A lower bound from overlapping impurity models for a 14-site piece of the square lattice in the Hubbard model

The sites, with one orbital each, lie on a square grid:

         1
 2   3   4
 5   6   7   8
         9  10  11  12
                13  14

The 17 nearest-neighbour bonds are 2–3–4, 5–6–7–8, 9–10–11–12, 13–14, 1–4, 2–5, 3–6, 4–7, 7–9, 8–10, 11–13 and 12–14. The Hamiltonian is H = −t Σ hᵢⱼ + U Σ nᵢ↑nᵢ↓, where hᵢⱼ = Σσ (c†ᵢσ cⱼσ + h.c.) hops along a bond. Here t = 1 and U = 3, so energies are in units of t.

We bound E₀, the lowest energy of this finite lattice model with 12 electrons, by writing H as small impurity models plus free electrons.

Bounds are rounded outwards (lower ones down, upper ones up). Gaps and their percentages come from the printed numbers.

The one-electron levels are ±2.704, ±2.225, ±1.732, ±1.173, ±0.601 and 0 (four times), so 12 free electrons leave an open shell, with two in the four orbitals at 0. The best determinant found, which breaks spin symmetry with |n↑ − n↓| up to 0.74, gives −10.401 and a matrix-product state of bond dimension 320 gives E₀ ≤ −11.551. The difference, 1.150, serves as the correlation energy.

Let P be the spin-summed density matrix of free electrons at a temperature τ. For τ = 0.3, the best of seven tried for single sites, the chemical potential is −0.25 and the occupations, each rounded from its full value, are over 1.99 (×2), 1.99, 1.91, 1.53, 0.61 (×4), 0.11, 0.02 and under 0.01 (×3). In P, site i is tied to just one other orbital, its bath fᵢ ∝ Σ Pᵢⱼcⱼ over j ≠ i. Since 3n↑n↓ = 1.5(n − 1)² + 1.5(n − 1), we take from H, for each site, the two-orbital piece 1.5(nᵢ − 1)² − vΣσ(c†ᵢσfᵢσ + h.c.) + a(nᵢ − 1) + b(Σσ f†ᵢσfᵢσ − 1), with fᵢ normalized. What remains has no interaction, and the lowest energies of all the parts add up to a lower bound, although the fᵢ overlap. A piece's lowest energy is taken over all electron numbers. Below, fᵢ is row i of 100P, rounded and without its smallest entries, for the first of the equivalent sites; v, a and b are tuned; and the slack is the piece's mean in the symmetry-averaged trial state less its bound.

sites | fᵢ ∝ | v | a | b | energy ≥ | slack
1 | 70c₄ − 19c₆ − 11c₅ + 10c₃ − 7c₈ − 7c₉ − 5c₂ + 4c₇ + 4c₁₁ − 3c₁₀ − 3c₁₄ | 0.26 | 0.67 | 0.11 | −0.1810 | 0.101
2 | 56c₅ + 51c₃ − 24c₇ + 13c₆ + 12c₁₀ − 5c₁ + 5c₁₁ − 4c₈ − 4c₉ − 4c₁₄ | 0.3 | 0.69 | −0.16 | −0.2655 | 0.147
3 | 51c₂ + 47c₄ + 32c₆ + 13c₅ + 10c₁ − 10c₈ − 10c₉ + 6c₁₁ + 4c₇ − 4c₁₄ − 3c₁₀ | 0.33 | 0.66 | −0.15 | −0.3028 | 0.186
4 | 70c₁ + 47c₃ + 37c₇ − 24c₅ − 10c₁₀ + 3c₆ | 0.7 | 0.96 | 0.51 | −0.8614 | 0.067
5 | 56c₂ + 51c₆ − 24c₄ + 13c₃ − 11c₁ | 0.37 | 0.57 | −0.31 | −0.3747 | 0.179
6 | 51c₅ + 46c₇ + 32c₃ − 19c₁ − 15c₁₀ + 13c₂ − 5c₁₁ + 4c₈ + 4c₉ + 4c₁₄ + 3c₄ + 3c₁₂ + 3c₁₃ | 0.26 | 0.61 | −0.17 | −0.2013 | 0.188
7 | 46c₆ + 43c₈ + 43c₉ + 37c₄ − 24c₂ − 17c₁₁ + 10c₁₄ + 6c₁₀ + 4c₁ + 4c₃ | 0.47 | 0.93 | 0.29 | −0.4971 | 0.132
8, 9 | 48c₁₀ + 43c₇ + 17c₉ − 10c₃ − 7c₁ − 6c₁₂ − 6c₁₃ + 5c₁₁ − 4c₂ + 4c₆ − 4c₁₄ | 0.29 | 0.69 | −0.22 | −0.2607 | 0.145
10 | 53c₁₁ + 48c₈ + 48c₉ − 21c₁₄ − 15c₆ + 12c₂ − 10c₄ + 6c₇ − 3c₁ − 3c₃ | 0.44 | 0.97 | 0.26 | −0.4563 | 0.125
11 | 53c₁₀ + 43c₁₂ + 43c₁₃ − 17c₇ + 13c₁₄ + 6c₃ + 5c₂ − 5c₆ + 5c₈ + 5c₉ + 4c₁ | 0.35 | 0.57 | −0.28 | −0.3389 | 0.172
12, 13 | 54c₁₄ + 43c₁₁ + 19c₁₃ − 6c₈ − 6c₉ + 3c₆ | 0.32 | 0.67 | −0.27 | −0.3113 | 0.139
14 | 54c₁₂ + 54c₁₃ − 21c₁₀ + 13c₁₁ + 10c₇ − 4c₂ − 4c₃ + 4c₆ − 4c₈ − 4c₉ − 3c₁ | 0.24 | 0.75 | −0.11 | −0.1850 | 0.151

The 14 pieces add up to at least −4.808. H's one-body matrix less theirs has eigenvalues e = −2.4267, −1.6626, −1.1039, −0.9496, −0.8256, −0.8228, −0.8218, −0.8199, −0.8198, −0.7993, −0.7248, 0.3827, 1.0462 and 1.2378, and the remainder is Σ e(n − 1) over those orbitals, plus (U/2)(12 − 14) = −3. With 12 electrons Σ e(n − 1) is at least −6.473, so E₀ ≥ −3 − 6.473 − 4.808 = −14.281. The 14 pieces' slacks add up to 2.016, which is 74% of the 2.73 between this and the upper bound.

With P unrounded, τ sets how far the baths reach. A piece can also be a bond with its baths (orthogonalized to it and each other), any one-body terms and tuned shares of U. Each bound is found and verified in about 0.2 s for sites and 1.4 s for bonds, and gaps are shares of the correlation energy.

τ | neighbours' share of Σ Pᵢⱼ², i ≠ j | E₀ ≥ from 14 sites | gap | E₀ ≥ from 17 bonds | gap
0.1 | 83% | −14.406 | 248% | −13.205 | 144%
0.2 | 86% | −14.327 | 241% | −13.151 | 139%
0.3 | 89% | −14.239 | 234% | −13.047 | 130%
0.5 | 93% | −14.278 | 237% | −12.863 | 114%
0.7 | 96% | −14.378 | 246% | −12.781 | 107%
1 | 98% | −14.471 | 254% | −12.744 | 104%
2 | 99.6% | −14.603 | 265% | −12.829 | 111%

Without baths, the bounds and gaps are −16.872 (463%) for sites, −15.615 (353%) for bonds, −14.606 (266%) for triples and −13.039 (129%) for connected sets of four. At best, −12.744 ≤ E₀ ≤ −11.551. At other U, the best of those temperatures give:

U | best determinant | E₀ ≤ | τ | E₀ ≥ from sites | gap | τ | E₀ ≥ from bonds | gap
1 | −14.516 | −14.702 | 0.1 | −15.531 | 446% | 0.1 | −15.147 | 239%
2 | −12.262 | −12.944 | 0.2 | −14.767 | 267% | 0.7 | −13.824 | 129%
4 | −8.999 | −10.467 | 0.5 | −13.811 | 228% | 1 | −11.910 | 98%
8 | −6.242 | −8.021 | 2 | −12.465 | 250% | 1 | −10.069 | 115%